Choosing moments to bound the energy of a seven-site cluster with 15 bonds in the Hubbard model

The seven sites have one orbital each, and the 15 bonds are 1–2–3–4–5–6, 1–4, 1–6, 1–7, 2–4, 2–5, 2–7, 3–6, 3–7, 4–6 and 5–7. The Hamiltonian is H = −t Σ hᵢⱼ + U Σ nᵢ↑nᵢ↓, where hᵢⱼ = Σσ (c†ᵢσ cⱼσ + h.c.) hops along a bond. Here t = 1 and U = 8, so energies are in units of t.

E₀ is the lowest energy of this finite lattice model with four electrons. Which of nine families of constraints raise a lower bound on it most cheaply?

Bounds are rounded outwards (lower ones down, upper ones up). Unless stated otherwise, gaps and percentages come from the printed numbers.

The one-electron levels are −4.326, −0.618, 0 (twice), 0.489, 1.618 and 2.837, so four free electrons close a shell below a gap of 0.618, at a total of −9.89. With the interaction, the best determinant found, which breaks spin symmetry with |n↑ − n↓| up to 0.68, gives E₀ ≤ −6.67841, and a Lanczos vector of spin 0 over 441 determinants gives E₀ ≤ −7.52131. Their difference, 0.84290, serves as the correlation energy.

A ground state makes the matrix ⟨A†B⟩ positive semidefinite for A, B in any list of operators, and has ⟨A†(Σnᵢ − 4)⟩ = 0, so the least ⟨H⟩ under these conditions is a lower bound. The first list has 1, cᵢσ, nᵢ, nᵢ↑nᵢ↓, cᵢ↑cᵢ↓, the spins Sᵢ and their adjoints. Averaging over spin rotations and the 12 permutations of the sites that preserve H leaves 52 unknown moments, and the bound is −9.88775, which up to rounding is no better than dropping the interaction. No state has the optimal moments found. They make site 6 empty, single and double with probabilities p₀ = 0.033, p₁ = 0.967 and p₂ = 0.000, for which Cauchy–Schwarz limits √(⟨h₁₆⟩² + ⟨h₃₆⟩² + ⟨h₄₆⟩² + ⟨h₅₆⟩²) to √(8p₁)(√p₀ + √p₂) = 0.51, yet they have √(0.502² + 0.502² + 1.493² + 0.502²) = 1.73.

At site 1 the equations of motion are
  [c₁↑, H] = −c₂↑ − c₄↑ − c₆↑ − c₇↑ + 8n₁↓c₁↑,
  [n₁↓c₁↑, H] = 8n₁↓c₁↑ − (n₁↓c₂↑ − S⁻₁c₂↓ + c†₂↓c₁↑c₁↓) − (n₁↓c₄↑ − S⁻₁c₄↓ + c†₄↓c₁↑c₁↓) − (n₁↓c₆↑ − S⁻₁c₆↓ + c†₆↓c₁↑c₁↓) − (n₁↓c₇↑ − S⁻₁c₇↓ + c†₇↓c₁↑c₁↓).
They suggest some of these nine candidates, each taken together with adjoints, spin-rotated images and i ↔ j:
- Hubbard operators: nᵢ↓cᵢ↑ on the 7 sites
- bond hops: c†ᵢσ cⱼσ′ on the 15 bonds
- spin-dressed electrons: Sᶻᵢcⱼ↑ + S⁻ᵢcⱼ↓ on the 15 bonds
- pair-dressed holes: c†ⱼ↓cᵢ↑cᵢ↓ on the 15 bonds
- exchange operators: Sᵢ·Sⱼ on the 15 bonds
- assisted hops: Σσ (nᵢ,−σ − ½)c†ᵢσ cⱼσ on the 15 bonds
- distant spin dressings: Sᶻᵢcₖ↑ + S⁻ᵢcₖ↓ on the 6 pairs i, k two bonds apart
- two-site density matrices: ρ ⪰ 0 on the 15 bonds
- three-site density matrices: ρ ⪰ 0 on the 32 connected triples

Each round tries every candidate left. The table gives the share of the remaining gap that it closes, and in brackets the moments that it adds. Of those that close at least 2% and a third of the round's largest share, the best per added moment is kept. A row ends when its family is kept. We stop after six rounds. Figures for sets whose bounds aren't printed use unrounded values.

candidate | round 1 | round 2 | round 3 | round 4 | round 5 | round 6
Hubbard operators | 57% (18)
bond hops | 34% (92) | 10% (85) | 12% (76) | 5% (54) | 4% (27) | 4% (27)
spin-dressed electrons | 0% (95) | 66% (100) | 55% (121)
pair-dressed holes | 44% (85) | 11% (103) | 9% (130) | 12% (146) | 18% (79)
exchange operators | 0% (39) | 0% (39) | 1% (38) | 0.5% (26) | 0.3% (9) | 1% (9)
assisted hops | 33% (201) | 3% (187) | 16% (187) | 7% (178) | 5% (62) | 5% (62)
distant spin dressings | 0% (31) | 66% (35)
two-site density matrices | 29% (11) | 18% (0) | 14% (0) | 6% (0) | 0% (0) | 0% (0)
three-site density matrices | 40% (390) | 57% (372) | 31% (358) | 27% (291)

round | added | moments | largest block | seconds for the kept set | E₀ ≥ | gap/correlation energy
1 | Hubbard operators | 70 | 8 | 0.03 | −8.53956 | 121%
2 | distant spin dressings | 105 | 14 | 0.06 | −7.86503 | 41%
3 | spin-dressed electrons | 226 | 25 | 0.2 | −7.67650 | 18%
4 | three-site density matrices | 517 | 25 | 0.5 | −7.63507 | 13%
5 | pair-dressed holes | 596 | 36 | 0.5 | −7.61514 | 11%
6 | bond hops | 623 | 36 | 0.8 | −7.61120 | 11%

The distant spin dressings work together with the Hubbard operators: they raise the bound by under 0.001 in round 1, but by 0.67453 in round 2. Once the distant spin dressings are in, the gain from three-site density matrices falls from 0.582 to 0.108. Leaving one family out of the final set multiplies its gap by 5.5 (Hubbard operators), 2.1 (distant spin dressings), 2.2 (spin-dressed electrons), 1.39 (three-site density matrices), 1.22 (pair-dressed holes) and 1.04 (bond hops).

Here are some uncertified moments of the optima found, beside the symmetry-averaged trial state's. Spin correlations are left out where the energy needn't fix them yet.

moment | round 1 | round 2 | round 6 | trial state
⟨n₁⟩ | 0.605 | 0.550 | 0.581 | 0.600
⟨n₂⟩ | 0.496 | 0.534 | 0.495 | 0.482
⟨n₆⟩ | 0.597 | 0.641 | 0.633 | 0.618
⟨n₁↑n₁↓⟩ | 0.010 | 0.011 | 0.012 | 0.014
⟨n₂↑n₂↓⟩ | 0.010 | 0.018 | 0.018 | 0.018
⟨n₆↑n₆↓⟩ | 0.007 | 0.014 | 0.016 | 0.016
⟨h₁₂⟩ | 0.603 | 0.587 | 0.575 | 0.572
⟨h₁₆⟩ | 0.499 | 0.455 | 0.452 | 0.440
⟨h₂₄⟩ | 0.368 | 0.317 | 0.454 | 0.478
⟨h₂₇⟩ | 1.039 | 1.030 | 0.913 | 0.926
⟨S₁·S₂⟩ | – | – | −0.055 | −0.075
⟨S₁·S₆⟩ | – | – | −0.060 | −0.140
⟨S₂·S₄⟩ | – | – | −0.019 | −0.020
⟨S₂·S₇⟩ | – | – | −0.119 | −0.104

The mean occupations per one-electron orbital, each rounded on its own, are:

level | round 1 | round 2 | round 6 | trial state
−4.326 | 1.945 | 1.851 | 1.844 | 1.849
−0.618 | 1.040 | 1.171 | 1.025 | 0.976
0.000 | 0.506 | 0.446 | 0.494 | 0.526
0.489 | 0.0003 | 0.038 | 0.078 | 0.041
1.618 | 0.001 | 0.040 | 0.045 | 0.038
2.837 | 0.001 | 0.007 | 0.021 | 0.043

With the multipliers checked in interval arithmetic, the families kept give −7.61120 ≤ E₀ ≤ −7.52131. For other values of U, here is the bracket with the first list and Hubbard operators, and the share of it that one more family closes.

U | −8 | −2 | 1 | 2 | 4 | 16
E₀ ≤ | −19.845 | −11.648 | −9.238 | −8.726 | −8.113 | −6.964
E₀ ≥ | −20.728 | −11.902 | −9.347 | −9.107 | −8.857 | −8.144
bond hops | 0% | 0% | 9% | 9% | 9% | 10%
spin-dressed electrons | 9% | 27% | 77% | 73% | 66% | 62%
pair-dressed holes | 16% | 19% | 21% | 12% | 9% | 12%
exchange operators | 0% | 0% | 0% | 0% | 0% | 0%
assisted hops | 5% | 1% | 0% | 0% | 0.1% | 8%
distant spin dressings | 26% | 49% | 70% | 60% | 61% | 61%
two-site density matrices | 7% | 3% | 6% | 8% | 11% | 22%
three-site density matrices | 68% | 47% | 63% | 55% | 52% | 57%